Two electrons in a prolate quantum dot

Two electrons in a trap with frequencies 3, 3 and 1 have the relative Hamiltonian H = p² + ¼[9(x² + y²) + z²] + λ/r on ℝ³, in oscillator units, with λ = 9. E₁ ≤ E₂ ≤ … are its singlet levels that are odd in z, with angular momentum 3 about that axis.

Bounds, including ρ, are rounded outwards (lower ones down, upper ones up). Gaps come from the printed numbers.

At λ = 0, the levels (i + ½) + 3(j + 1), with i odd and j = 3, 5, …, begin with 13.5 at (1, 3), 15.5 at (3, 3), 17.5 at (5, 3), 19.5 at (1, 5), 19.5 at (7, 3) and 21.5 at (3, 5). The tangent 9/r ≥ 13.5/2.92 − 4.5r²/2.92³ takes 0.7230 off each squared trap frequency, leaving modes 0.5263 and 2.8770. So E₁ ≥ 16.920 from 4.6233 + 1.5 × 0.5263 + 4 × 2.8770 and E₂ ≥ 17.973 from 4.6233 + 3.5 × 0.5263 + 4 × 2.8770.

Trial functions are rᵏ Y(l, m = 3) exp(−0.425r²), with θ the angle from the z axis and |l| ≤ k ≤ D. H sends rᵏ to [l(l + 1) − k(k + 1)]rᵏ⁻² + λrᵏ⁻¹ + (1.7k + 2.55)rᵏ + (1.5275 − 2 cos²θ)rᵏ⁺², and between l = 4, 6 and 8, cos²θ has diagonal 3/11, 13/33, 25/57 and couplings √(48/1573) and √(88/1989).

Levels rise with λ, and if Eₙ₊₁ ≥ ρ, a state with mean η < ρ and variance σ² proves Eₙ ≥ η − σ²/(ρ − η). So start from E₆ ≥ 21.5, and raise λ while the Ritz value of E₅ (D = 28) stays under that.
λ | Ritz values just below η | η − σ²/(ρ − η) | from here on
4.75 | 15.57, 17.26, 19.07, 20.93 | 21.4490 − (5.2×10⁻⁵)/(21.5 − 21.4490) | E₅ ≥ 21.447
6.25 | 16.18, 17.80, 19.55 | 21.37957 − 0.00692/(21.447 − 21.37957) | E₄ ≥ 21.276

At λ = 9, take ρ = 21.276. On the lowest three Ritz vectors, each negative eigenvalue μ of H − ρ against (H − ρ)² gives one of Lehmann's lower bounds ρ + 1/μ, from E₃ down. E₁'s gap is relative to its Coulomb shift 3.74.
D | functions | E₃ | E₂ | E₁ | σ² for E₁ | gap | time
6 | 4 | [17.39, 25.47] | ≤ 21.444 | ≤ 18.049 | 4.3 | – | 7 ms
8 | 9 | [17.99, 23.91] | [15.29, 19.96] | ≤ 17.535 | 2.1 | – | 9 ms
12 | 25 | [18.77, 21.24] | [17.20, 18.98] | [−94.02, 17.27] | 0.35 | 2976% | 20 ms
16 | 49 | [19.05, 20.58] | [18.15, 18.80] | [17.231, 17.245] | 0.024 | 0.37% | 40 ms
24 | 121 | [20.420, 20.440] | [18.77668, 18.77705] | [17.2431193, 17.2431254] | 2.4×10⁻⁵ | 0.00016% | 90 ms
32 | 225 | [20.439105, 20.439131] | [18.77701503, 18.77701526] | [17.243124743, 17.243124746] | 8.3×10⁻⁹ | 8.0×10⁻⁸% | 0.16 s
For E₁ alone, ρ = 17.973 would have served too. E₁'s trial state has weights 0.4258, 0.3623, 0.1540, 0.0451, 0.0104, 0.0020, 0.0003 in l = 4, 6, 8, 10, 12, 14, 16, and under 0.0001 in each other l.